Building Bazley's bound for ¹A₁, ³B₂ and ¹B₂ in BeHe₂⁶⁺ (isosceles triangle with apex angle 150°, R = 1 bohr)

Two electrons move in the continuum around fixed nuclei: He(1) and He(2) are each a distance R from Be, at an angle of 150°, where R = 1. In atomic units Ĥ = h₁ + h₂ + 1/r₁₂, with h = −∇²/2 − 2/r_He(1) − 4/r_Be − 2/r_He(2). Energies omit the nuclear repulsion, 2·8/1 + 4/1.9319 ≈ 18.071. The point group is C2v, with He(1) at (0, 0.97, −0.13), Be at (0, 0, 0.13) and He(2) at (0, −0.97, −0.13). In each of the sectors ¹A₁ (totally symmetric), ³B₂ (transforming like y) and ¹B₂, the levels are E₀ ≤ E₁ ≤ …, with each multiplet counted once. Which configurations carry the lower bound on E₀?

Bounds are rounded outwards (lower ones down, upper ones up). Gaps and percentages come from the printed numbers.

The states of h below −2.51 are counted by the eigenvalues above 1 of its Birman–Schwinger kernel. Expanding that in 1518 Sturmians, with a bound on the rest, shows that eigenvalue number 15 is at most 0.973, so there are only 14: 7×a₁ + 3×b₂ + 3×b₁ + a₂. Gaussian orbitals |i⟩ approximate those, and 3×b₂ + 7×a₁ + 3×b₁ + a₂ more, marked °, allow for correlation. Bounds on their residuals prove h ≥ Σ eᵢ|i⟩⟨i| − 2.51(1 − P), where P projects on all 28. These are the main ones used below, with their radius about the centre of charge, their mean inverse distance from each kind of centre (which shows where they sit) and their e:

orbital | √⟨r²⟩ | ⟨1/r_He(1)⟩ | ⟨1/r_Be⟩ | e
1a₁ | 0.452 | 1.02 | 3.97 | −12.034
1b₂ | 1.02 | 1.47 | 1.18 | −6.880
2a₁ | 1.11 | 1.40 | 1.35 | −6.171
3a₁ | 1.1 | 0.84 | 1.23 | −5.002
4a₁ | 1.4 | 0.84 | 0.91 | −3.854
2b₂ | 1.5 | 0.82 | 0.85 | −3.484
3b₂ | 2.0 | 0.69 | 0.72 | −3.122
6a₁ | 2.1 | 0.59 | 0.71 | −2.860
4b₂° | 1.1 | 1.82 | 1.08 | −2.136
8a₁° | 1.6 | 0.87 | 0.87 | −1.792
6b₂° | 1.4 | 0.93 | 1.68 | −0.864
12a₁° | 1.5 | 1.07 | 2.37 | −0.378
14a₁° | 0.92 | 1.56 | 3.62 | 4.005

Without repulsion a configuration has its bare energy, the sum of its e. A state with an electron outside P is only known to lie above −12.034 − 2.51 = −14.544, a ceiling on every bound from these orbitals. Bazley's projection restores part of the repulsion: by Cauchy–Schwarz, 1/r₁₂ is at least the operator that is (Q r₁₂ Q)⁻¹ on a set Q of configurations and 0 elsewhere, so that replacement lowers every level. A bound is set either by an eigenvalue of the matrix inside Q or by something left outside. Q starts from the lowest configuration. Each later step adds the lowest one outside if that holds the bound down, and otherwise the one that gains most at that step. The first few give a certificate: with their bare energies D on a diagonal and a rounded matrix M ≥ Q r₁₂ Q, completing squares in D + M⁻¹ − x leaves as many negative ones as there are eigenvalues below x. That is done with the exact M⁻¹ and shown rounded, without terms under 0.0005, and rounding M and x can leave it a little below the table's row for the same configurations. The conclusions use each table's last row, and not these short certificates.

¹A₁ has 14·15/2 (a₁⊗a₁) + 6·7/2 (b₂⊗b₂) + 6·7/2 (b₁⊗b₁) + 2·3/2 (a₂⊗a₂) = 150 configurations. From above, 128 correlated Gaussians give −21.7394, which leaves 2.3286 to recover from bare (1a₁)².

added to Q | its bare energy | bound set by | E₀ ≥ | recovered
(1a₁)² | −12.034 − 12.034 = −24.068 | Q's matrix | −22.258 | 77.7%
1a₁ 2a₁ | −12.034 − 6.171 = −18.205 | Q's matrix | −22.187 | 80.8%
1a₁ 14a₁° | −12.034 + 4.005 = −8.029 | Q's matrix | −22.169 | 81.6%
1a₁ 12a₁° | −12.034 − 0.378 = −12.412 | Q's matrix | −22.149 | 82.4%
1a₁ 6a₁ | −12.034 − 2.860 = −14.894 | Q's matrix | −22.131 | 83.2%
1a₁ 4a₁ | −12.034 − 3.854 = −15.888 | Q's matrix | −22.113 | 84.0%
1a₁ 8a₁° | −12.034 − 1.792 = −13.826 | Q's matrix | −22.096 | 84.7%
all 150 |  | Q's matrix | −21.924 | 92.1%

For the first three, with x = −22.172:

rows of M | rows of M⁻¹, to four decimals | diagonal of D + M⁻¹ − x
0.553  −0.168  −0.056 | 1.9178  0.3056  0.1640 | 0.0218
−0.168  1.108  −0.100 | 0.3056  0.9610  0.1346 | 4.9280
−0.056  −0.100  0.841 | 0.1640  0.1346  1.2160 | 15.3590

The quadratic form is about 15.359(v₃ + 0.011v₁ + 0.009v₂)² + 4.927(v₂ + 0.062v₁)² + 0.0012v₁². Outside Q nothing is below 1a₁ 3a₁ at −17.036, so E₀ ≥ −22.172, against the table's −22.169.

³B₂ has 14·6 (a₁⊗b₂) + 6·2 (b₁⊗a₂) = 96 configurations. From above, 256 correlated Gaussians give −17.8901, which leaves 1.0239 to recover from bare 1a₁ 1b₂.

added to Q | its bare energy | bound set by | E₀ ≥ | recovered
1a₁ 1b₂ | −12.034 − 6.880 = −18.914 | Q's matrix | −18.007 | 88.6%
1a₁ 3b₂ | −12.034 − 3.122 = −15.156 | Q's matrix | −17.989 | 90.3%
1a₁ 6b₂° | −12.034 − 0.864 = −12.898 | Q's matrix | −17.972 | 92.0%
1b₂ 2a₁ | −6.880 − 6.171 = −13.051 | Q's matrix | −17.957 | 93.5%
2a₁ 6b₂° | −6.171 − 0.864 = −7.035 | Q's matrix | −17.952 | 94.0%
2a₁ 3b₂ | −6.171 − 3.122 = −9.293 | Q's matrix | −17.946 | 94.5%
1a₁ 2b₂ | −12.034 − 3.484 = −15.518 | Q's matrix | −17.942 | 94.9%
all 96 |  | Q's matrix | −17.908 | 98.3%

For the first three, with x = −17.974:

rows of M | rows of M⁻¹, to four decimals | diagonal of D + M⁻¹ − x
1.103  −0.221  −0.109 | 0.9507  0.1490  0.1445 | 0.0107
−0.221  1.878  −0.482 | 0.1490  0.6162  0.2580 | 3.4342
−0.109  −0.482  1.214 | 0.1445  0.2580  0.9392 | 6.0152

The quadratic form is about 6.015(v₃ + 0.024v₁ + 0.043v₂)² + 3.423(v₂ + 0.042v₁)² + 0.0013v₁². Outside Q nothing is below 1a₁ 2b₂ at −15.518, so E₀ ≥ −17.974, against the table's −17.972.

¹B₂ has 14·6 (a₁⊗b₂) + 6·2 (b₁⊗a₂) = 96 configurations. From above, 256 correlated Gaussians give −17.7191, which leaves 1.1949 to recover from bare 1a₁ 1b₂.

added to Q | its bare energy | bound set by | E₀ ≥ | recovered
1a₁ 1b₂ | −12.034 − 6.880 = −18.914 | Q's matrix | −17.905 | 84.4%
1a₁ 3b₂ | −12.034 − 3.122 = −15.156 | Q's matrix | −17.872 | 87.2%
1a₁ 6b₂° | −12.034 − 0.864 = −12.898 | Q's matrix | −17.826 | 91.1%
1a₁ 2b₂ | −12.034 − 3.484 = −15.518 | Q's matrix | −17.814 | 92.1%
1a₁ 4b₂° | −12.034 − 2.136 = −14.170 | Q's matrix | −17.805 | 92.8%
1b₂ 2a₁ | −6.880 − 6.171 = −13.051 | Q's matrix | −17.799 | 93.3%
1b₂ 4a₁ | −6.880 − 3.854 = −10.734 | Q's matrix | −17.794 | 93.7%
all 96 |  | Q's matrix | −17.758 | 96.7%

For the first three, with x = −17.827:

rows of M | rows of M⁻¹, to four decimals | diagonal of D + M⁻¹ − x
0.991  −0.262  −0.167 | 1.1125  0.2270  0.2573 | 0.0255
−0.262  1.861  −0.509 | 0.2270  0.6562  0.3176 | 3.3272
−0.167  −0.509  1.171 | 0.2573  0.3176  1.0287 | 5.9577

The quadratic form is about 5.958(v₃ + 0.043v₁ + 0.053v₂)² + 3.310(v₂ + 0.064v₁)² + 0.0006v₁². Outside Q nothing is below 1a₁ 2b₂ at −15.518, so E₀ ≥ −17.827, against the table's −17.826.

Taking out of the full Q every configuration with an orbital of one symmetry lowers the bounds by:

orbitals | ¹A₁ | ³B₂ | ¹B₂
a₁ | 2.144 (to bare (1a₁)²) | 1.006 (to bare 1a₁ 1b₂) | 1.156 (to bare 1a₁ 1b₂)
b₂ | 0.032 | 1.006 (to bare 1a₁ 1b₂) | 1.156 (to bare 1a₁ 1b₂)
b₁ | 0.027 | 0.004 | 0.009
a₂ | 0.001 | 0.004 | 0.009

The full bounds took 8.5 s. In the vector that attains each (uncertified), the slack comes from the projected repulsion and from replacing h by e. Those two parts reach from the unrounded bound up to that vector's own true energy, and so need not add up to the gap to the Gaussians' upper bound. That gap is also given relative to the ionization energy (the ion's ground energy, from a separate trial function, less this level's upper bound: −12.029 + 21.739 = 9.710 for ¹A₁, −12.029 + 17.890 = 5.861 for ³B₂, −12.029 + 17.719 = 5.690 for ¹B₂).

sector | leading weights | true − projected repulsion | ⟨h₁ + h₂⟩ − bare | gap
¹A₁ | (1a₁)² 0.988, 1a₁ 2a₁ 0.0077 | 2.2419 − 2.0539 = 0.1880 | 0.0144 | 0.1846 (1.9%)
³B₂ | 1a₁ 1b₂ 0.995, 1a₁ 3b₂ 0.0023, 1a₁ 2b₂ 0.00068 | 0.9946 − 0.9829 = 0.0117 | 0.0079 | 0.0179 (0.31%)
¹B₂ | 1a₁ 1b₂ 0.989, 1a₁ 3b₂ 0.0054, 1a₁ 6b₂° 0.0020 | 1.1389 − 1.1071 = 0.0318 | 0.0118 | 0.0389 (0.68%)